Bounds on the spin states of ions of spin 1 and 3/2 joined by a ligand at 120°

The cluster has seven orbitals and nine electrons, with model parameters in eV:
- ion A: orbitals d₁ and d₂ at ε = −2.4; U = 4, J = 0.8
- ligand L: orbitals x and y at ε = −6; U = 3, J = 0.6
- ion B: orbitals d₁, d₂ and d₃ at ε = −4.8; U = 4, J = 0.8
Each atom has Σ εᵢnᵢ + U Σ nᵢ↑nᵢ↓, plus Kanamori's (U − 5J/2)nᵢnⱼ − 2J Sᵢ·Sⱼ + J(c†ᵢ↑c†ᵢ↓cⱼ↓cⱼ↑ + h.c.) for each pair of its orbitals. The hopping −t Σσ (c†ᵢσ cⱼσ + h.c.) has t = 0.52 for A(d₁)–L(x); t = −0.52 for B(d₁)–L(x); t = 0.3 for A(d₁)–L(y) and B(d₁)–L(y).

E(S) is this finite model's lowest energy with total spin S, measured from −24.8 eV, the rounded minimum without hopping. Which spin is lowest, and how much of the Hilbert space does a proof need?

Bounds are rounded outwards (lower ones down, upper ones up, after a tiny safety margin that can shift even round values). Differences and percentages come from the printed numbers.

Write n(s) for an atom with n electrons and spin s. The atomic multiplets used below are
- A: 1(1/2) at −2.4; 2(1) at −3.2; 2(0) at −1.6; 3(1/2) at 0.8
- L: 2(1) at −10.8; 2(0) at −9.6 and −8.4; 3(1/2) at −12; 4(0) at −12
- B: 2(1) at −8; 3(3/2) at −9.6; 3(1/2) at −7.2; 4(1) at −5.6; 4(0) at −4

Sort the states of spin S into classes by the multiplet on each atom. If a state's parts have lengths xₖ, then ⟨H⟩ ≥ Σ fₖxₖ² − 2Σ τₖₗxₖxₗ, where fₖ is class k's atomic energy and τₖₗ, for l < k, is the norm of the hopping between two classes. So this comparison matrix's lowest eigenvalue bounds E(S) from below. H also conserves the parity of the electron count in each of {A(d₁), L(x), L(y), B(d₁)}, A(d₂), B(d₂) and B(d₃), so each parity sector can have its own matrix, and E(S) is at least the least of their bounds. Numerically a lowest state lies in (even, odd, odd, odd) for S = 1/2, 3/2 and 5/2. There the matrix has 19 classes for S = 1/2, 14 classes for S = 3/2 and four classes for S = 5/2, of which the table lists the main ones.

class | A L B | f | τ to earlier rows, S = 1/2 | τ to earlier rows, S = 3/2 | τ to earlier rows, S = 5/2 | x² at the bound, S = 1/2 | true weight
1 | 2(1) 4(0) 3(3/2) | 0 | – | – | – | 0.951 | 0.957
2 | 2(0) 4(0) 3(3/2) | 1.6 | no such state | – | no such state | – | –
3 | 2(1) 4(0) 3(1/2) | 2.4 | – | – | no such state | 0.001 | <10⁻⁵
4 | 2(0) 4(0) 3(1/2) | 4 | – | no such state | no such state | <10⁻⁵ | <10⁻⁵
5 | 2(1) 3(1/2) 4(1) | 4 | 0.600 to 1, 0.600 to 3 | 0.600 to 1, 0.600 to 3 | 0.600 to 1 | 0.024 | 0.021
6 | 3(1/2) 3(1/2) 3(3/2) | 4 | 0.600 to 1 | 0.600 to 1, 0.600 to 2 | 0.600 to 1 | 0.022 | 0.021
7 | 1(1/2) 4(0) 4(1) | 4.8 | 0.735 to 5 | 0.735 to 5 | no such state | 0.0005 | 0.0001
8 | 2(0) 3(1/2) 4(1) | 5.6 | 0.600 to 4, 0.424 to 7 | 0.600 to 2, 0.424 to 7 | no such state | 0.00002 | <10⁻⁵
9 | 2(1) 3(1/2) 4(0) | 5.6 | 0.600 to 3 | 0.600 to 3 | no such state | 0.00002 | <10⁻⁵
10 | 3(1/2) 4(0) 2(1) | 5.6 | 0.693 to 6 | 0.693 to 6 | no such state | 0.0003 | 0.00008
11 | 3(1/2) 3(1/2) 3(1/2) | 6.4 | 0.600 to 3, 0.600 to 4, 0.490 to 10 | 0.600 to 3, 0.490 to 10 | no such state | 0.00007 | <10⁻⁵
12 | 3(1/2) 2(1) 4(1) | 9.2 | 0.600 to 5, 0.347 to 6, 0.520 to 8, 0.600 to 11 | 0.600 to 5, 0.600 to 6, 0.520 to 8, 0.490 to 11 | 0.600 to 5, 0.600 to 6 | 0.0003 | 0.00008
13 | 3(1/2) 2(0) 4(1) | 10.4 | 0.520 to 5, 0.490 to 6, 0.300 to 8, 0.347 to 11 | 0.520 to 5, 0.490 to 6, 0.300 to 8, 0.347 to 11 | no such state | 0.0002 | 0.0002
14 | 3(1/2) 2(0) 4(1) | 11.6 | 0.520 to 5, 0.490 to 6, 0.300 to 8, 0.347 to 11 | 0.520 to 5, 0.490 to 6, 0.300 to 8, 0.347 to 11 | no such state | 0.0002 | 0.00004
the rest | … | … | … | … | … | <0.0001 | <0.0001

With their entries unrounded, the whole matrices' lowest eigenvalues are at least −0.18646, −0.19297 and −0.17585. Next, keep all states below a cut in f. Alone they give an upper bound. Keeping their coupling to the rest, whose own block is replaced by floors from its comparison matrix, gives a lower bound. For S = 1/2 the cuts keep 1, 6, 80, 225 and 413 of 490 states. The last row is a verified diagonalization, and the others took 1.5 s in all.

method | E(1/2) | E(3/2) | E(5/2)
classes by charge alone | ≥ −0.35965 | ≥ −0.35958 | ≥ −0.17721
classes by multiplet | ≥ −0.19149 | ≥ −0.20256 | ≥ −0.17721
classes by multiplet and parity | ≥ −0.18646 | ≥ −0.19297 | ≥ −0.17585
cut at 1 eV | [−0.187, 0.001] | [−0.193, 0.001] | [−0.176, 0.001]
cut at 3 eV | [−0.187, 0.001] | [−0.193, 0.001] | [−0.176, 0.001]
cut at 6 eV | [−0.17943, −0.17365] | [−0.17617, −0.17331] | [−0.17508, −0.17274]
cut at 10 eV | [−0.17675, −0.17443] | [−0.17612, −0.17467] | [−0.17508, −0.17507]
cut at 16 eV | [−0.17675, −0.17674] | [−0.17612, −0.17611] | [−0.17508, −0.17507]
all states | [−0.176747, −0.176746] | [−0.176120, −0.176119] | [−0.175072, −0.175071]

For S = 1/2 the multiplet bound in the sector shown misses the last row's upper end by 0.009714 eV, or 5.5% of |E(1/2)|, which measures the gain from hopping. Making the true state's couplings between classes all negative changes nothing, so the slack comes from its parts not attaining the norms and floors. The ground state is a doublet, and the quartet is 0.626 to 0.628 meV higher. Given its upper bound, the rows down to the cut at 6 eV already exclude the other spins shown. Comparing the bounds by multiplet and parity with each other would wrongly favour S = 3/2. Successive intervals from S = 1/2 are in the ratio 1 : 1.67, where a Heisenberg coupling gives 1 : 5/3 and pure double exchange gives equal ones.

With every hopping scaled, the bound by multiplet and parity and a numerical eigenvector give these brackets.

factor | E(1/2) | E(3/2) | E(5/2) | width/|E(1/2)|
0.25 | [−0.01129, −0.01124] | [−0.01132, −0.01124] | [−0.01125, −0.01124] | 0.44%
0.5 | [−0.04544, −0.04482] | [−0.0459, −0.0447] | [−0.04477, −0.04471] | 1.4%
1.5 | [−0.438, −0.388] | [−0.470, −0.386] | [−0.3848, −0.3813] | 13%
2 | [−0.825, −0.672] | [−0.909, −0.664] | [−0.6602, −0.6510] | 23%